A particle in a polyiamond of 35 triangles

·· ·· ▲A ▼B ▲C ·· ·· ·· ··
·· ▲D ▼E ▲F ▼G ▲H ▼I ▲J ▼K
▲L ▼M ▲N ▼O ▲P ▼Q ▲R ▼S ▲T
▼U ▲V ▼W ▲X ▼Y ▲Z ▼a ▲b ··
▲c ▼d ▲e ▼f ▲g ▼h ▲i ·· ··

These equilateral triangles of side 1 are joined along their common edges. Bound the lowest eigenvalue λ₁ of the continuum −∇² with hard walls. Which corners limit the accuracy?

Bounds are rounded outwards (lower ones down, upper ones up), and the tabulated levels μ are rounded down. Gaps come from the printed bounds.

The area is 35√3/4, so Faber–Krahn gives λ₁ ≥ 1.198. Along the three lattice directions, chord lengths ℓ are at most (5, 5, 5) in O; (5, 5, 4) in F, N and P; (5, 4, 4) in E, G, M, Q, R, W, Y, Z and h. Each chord costs at least π²/ℓ², |∇ψ|² is 2/3 of the three squared derivatives' sum, and no triangle, listed or not, has a smaller Σ1/ℓ² than the first, so λ₁ ≥ (2π²/3)(1/25 + 1/25 + 1/25) ≥ 0.7895.

Crouzeix–Raviart functions are linear on each triangle and match only at edge midpoints. Their lowest level μ obeys μu = 16u − 4s, where s sums u over the other edges of an edge's two triangles. By Collatz–Wielandt, the largest s/u for any positive u on the 43 inner edges bounds μ from below:

edge | u | s | s/u ≤
AB | 11 | 26 + 13 = 39 | 3.546
AE | 26 | 11 + 31 + 54 = 96 | 3.693
BC | 13 | 11 + 36 = 47 | 3.616
CG | 36 | 13 + 62 + 58 = 133 | 3.695
DE | 31 | 26 + 33 + 54 = 113 | 3.646
DM | 33 | 31 + 30 + 61 = 122 | 3.697
EF | 54 | 26 + 31 + 62 + 80 = 199 | 3.686
FG | 62 | 36 + 54 + 80 + 58 = 228 | 3.678
FO | 80 | 54 + 62 + 85 + 95 = 296 | 3.700
GH | 58 | 36 + 62 + 42 + 72 = 212 | 3.656
HI | 42 | 58 + 72 + 24 = 154 | 3.667
HQ | 72 | 58 + 42 + 91 + 74 = 265 | 3.681
IJ | 24 | 42 + 15 + 30 = 87 | 3.625
JK | 15 | 24 + 30 = 54 | 3.600
JS | 30 | 24 + 15 + 50 + 22 = 111 | 3.700
LM | 30 | 33 + 17 + 61 = 111 | 3.700
LU | 17 | 30 + 31 = 61 | 3.589
MN | 61 | 33 + 30 + 85 + 77 = 225 | 3.689
NO | 85 | 80 + 61 + 77 + 95 = 313 | 3.683
NW | 77 | 61 + 85 + 60 + 77 = 283 | 3.676
OP | 95 | 80 + 85 + 91 + 95 = 351 | 3.695
PQ | 91 | 72 + 95 + 95 + 74 = 336 | 3.693
PY | 95 | 95 + 91 + 85 + 80 = 351 | 3.695
QR | 74 | 72 + 91 + 50 + 59 = 272 | 3.676
RS | 50 | 30 + 74 + 59 + 22 = 185 | 3.700
Ra | 59 | 74 + 50 + 61 + 33 = 218 | 3.695
ST | 22 | 30 + 50 = 80 | 3.637
UV | 31 | 17 + 60 + 36 = 113 | 3.646
VW | 60 | 77 + 31 + 36 + 77 = 221 | 3.684
Vd | 36 | 31 + 60 + 16 + 23 = 130 | 3.612
WX | 77 | 77 + 60 + 85 + 62 = 284 | 3.689
XY | 85 | 95 + 77 + 62 + 80 = 314 | 3.695
Xf | 62 | 77 + 85 + 33 + 34 = 229 | 3.694
YZ | 80 | 95 + 85 + 61 + 53 = 294 | 3.675
Za | 61 | 59 + 80 + 53 + 33 = 225 | 3.689
Zh | 53 | 80 + 61 + 30 + 23 = 194 | 3.661
ab | 33 | 59 + 61 = 120 | 3.637
cd | 16 | 36 + 23 = 59 | 3.688
de | 23 | 36 + 16 + 33 = 85 | 3.696
ef | 33 | 62 + 23 + 34 = 119 | 3.607
fg | 34 | 62 + 33 + 30 = 125 | 3.677
gh | 30 | 53 + 34 + 23 = 110 | 3.667
hi | 23 | 53 + 30 = 83 | 3.609

So μ ≥ 16 − 4×37/10 = 6/5, from FO, JS, LM and RS. Liu's bound 1/λ₁ ≤ 1/μ + (0.1893h)² allows for what such functions miss on triangles of side h. With h = 1 it gives λ₁ ≥ 1.150. From above, take a continuous piecewise linear ψ with these values on the lattice with h = 1/2, where dots lie on the wall:

             ·   ·   ·
           ·   3   3   ·
         ·   5   8   6   ·   ·   ·   ·   ·
       ·   7  12  13  10   7   4   1   ·
     ·   8  14  17  17  13   9   4   ·
   ·   7  14  19  20  18  13   7   2   ·
 ·   4  11  17  20  19  15   9   ·   ·   ·
   ·   6  13  17  17  15   9   3   ·
     ·   7  11  13  12   8   ·   ·   ·
   ·   2   5   6   7   5   2   ·
 ·   ·   ·   ·   ·   ·   ·   ·   ·

With Σψ² = 6608 and Σψψ′ = 18036 over neighbouring pairs, λ₁ ≤ 32(19824 − 18036)/(19824 + 18036) ≤ 1.512. On finer meshes, the same two methods give:

h | edges | μ | lower | upper | gap/upper | time
1/2 | 191 | 1.367 | 1.350 | 1.502 | 10% | 10 ms
1/4 | 802 | 1.402 | 1.397 | 1.451 | 3.7% | 20 ms
1/8 | 3284 | 1.41518 | 1.414 | 1.434 | 1.4% | 50 ms
1/16 | 13288 | 1.4202 | 1.4199 | 1.4274 | 0.53% | 0.6 s (also bounding λ₂ to λ₅)

The finest mesh also proves λ₂ ≥ ρ = 3.35. For a normalized trial state u of energy Λ < ρ and a field σ with div σ = −Λu, let η² = ∫|σ − ∇u|². Lehmann–Goerisch gives 1/λ₁ ≤ 1/Λ + ρη²/(Λ²(ρ − Λ)).

degree | triangles | η² | lower | upper Λ | gap/upper | time
2 | 140 | 0.013 | 1.410 | 1.433 | 1.6% | 20 ms
4 | 140 | 0.0033 | 1.4199 | 1.4257 | 0.41% | 20 ms
2 | 240, graded | 0.00183 | 1.4220 | 1.42525 | 0.23% | 20 ms
4 | 340, graded | 1.55×10⁻⁵ | 1.423609 | 1.4236362 | 0.0019% | 40 ms

At a corner of angle θ, ψ grows as r to the power 180°/θ. With degree 4 and no grading, the small triangles that touch singular corners hold these shares of η²:

corner shared by | angle | exponent | share
Zabhi | 300° | 3/5 | 45.9%
RSTab | 300° | 3/5 | 38.6%
CGHI | 240° | 3/4 | 9.6%
UVcd | 240° | 3/4 | 4.1%
JKST | 240° | 3/4 | 1.4%
the other three together | – | – | 0.1%

The rest of the mesh holds 0.3%.